Laser alignment of thioketene at 30 GW/cm²

Treat thioketene (SMILES C=C=S) as a rigid rotor with polarizabilities 11.48, 4.97 and 4.91 Å³ along its principal axes of inertia a, b and c (B3LYP/def2-SVPD), in a linearly polarized, nonresonant laser. With no angular momentum about the polarization, a state is a function of the polarization's direction n = (x, y, z) in that frame. In GHz, with L = −i n×∇ on the unit sphere, rounded rotational constants, a coupling of 0.3163 per Å³·GW/cm² and an isotropic shift dropped,

H = 283 L_x² + 5.613 L_y² + 5.504 L_z² − 62.3x² − 0.6y².

Ignoring nuclear spin, bound the ground level E, the distance δ to the lowest level that is odd under n → −n, and the alignment ⟨x²⟩. All claims are about this model, not about experiment.

Bounds, including derived ones, are rounded outwards (lower ones down, upper ones up). Percentages come from the printed numbers.

Write X = x², Y = y² and Z = z², so that X + Y + Z = 1. Since ‖(iL_x − w·yz)ψ‖² ≥ 0, L_x² ≥ w(Z − Y) − w²YZ for any real w, and cyclically for the other axes. The choices w = (0, 2.7, −2.71) give

283 L_x² ≥ 0,
5.613 L_y² ≥ 15.1551(X − Z) − 40.91877ZX,
5.504 L_z² ≥ −14.91584(Y − X) − 40.4219264XY,

so H ≥ U ≈ −32.229X − 15.516Y − 15.155Z − 40.919ZX − 40.422XY. A quadratic on a triangle is lowest at a corner, or at a stationary point of an edge or of the inside. The corners give −32.229, −15.516 and −15.155, and the stationary points −35.703 at (0.709, 0, 0.291) and −35.706 at (0.707, 0.293, 0). Hence E ≥ −35.71, where the potential alone gives −62.3.

The table shows what each square is worth, with the other w's optimized again. If the w's add to zero, U is the local energy of the exponential of a quadratic form, as in Barta's method. Slack is the distance to the best upper bound below, −32.176416951, relative to the zero-point energy 30.1.

choice | bound | slack
all three free | −35.71 | 12%
sum zero: (0.0004, 2.7, −2.7004) | −35.71 | 12%
without 283 L_x² | −35.71 | 12%
without 5.613 L_y² | −42.4 | 34%
without 5.504 L_z² | −42.3 | 34%

Here the third free parameter gains almost nothing over Barta's form.

From above, |x|² has ⟨x²⟩ = 5/7 and energy 11.117·4/3 − 62.3·5/7 − 0.6/7, so E ≤ −29.76, too high by 8.0% of the zero-point energy. To converge, keep the spherical harmonics of one parity up to degree J (Ritz's upper bound), and among the rest replace the potential by −62.3. That lowers H and leaves only degree J + 2 coupled, while higher degrees lie above 5.504(J + 4)(J + 5) − 62.3.

J (even, odd) | E | odd level | δ | time
0, 1 | [−44, −20] | [−33.4, −26.3] | [−14, 18] | 10 ms
2, 3 | [−32.40, −31.58] | [−30.54, −30.42] | [1.04, 1.98] | 10 ms
4, 5 | [−32.1773, −32.1707] | [−30.51863, −30.51814] | [1.6520, 1.6592] | 10 ms
6, 7 | [−32.176419, −32.176402] | [−30.51857466, −30.51857391] | [1.65782, 1.65785] | 20 ms
8, 9 | [−32.176416982, −32.176416951] | [−30.518574611, −30.518574583] | [1.65784, 1.65785] | 30 ms

This passes the three squares at J = 2. Without the laser δ would be 11.117, so it is now 0.15 of that. E is concave in the coefficient 62.3 of −x², with slope −⟨x²⟩. It is at least −31.7763 at 61.7 and −32.5778 at 62.9, and at most −32.1764 midway. So (−31.7763 + 32.1764)/0.6 ≤ ⟨x²⟩ ≤ (−32.1764 + 32.5778)/0.6, and the a axis of thioketene has 0.6668 ≤ ⟨x²⟩ ≤ 0.6690. The last Ritz state has means (0.668, 0.166, 0.166) for (X, Y, Z), uncertified.

Gaps and ratios use the printed bounds unless stated. Intermediate decimals and uncertified values are each rounded from full precision.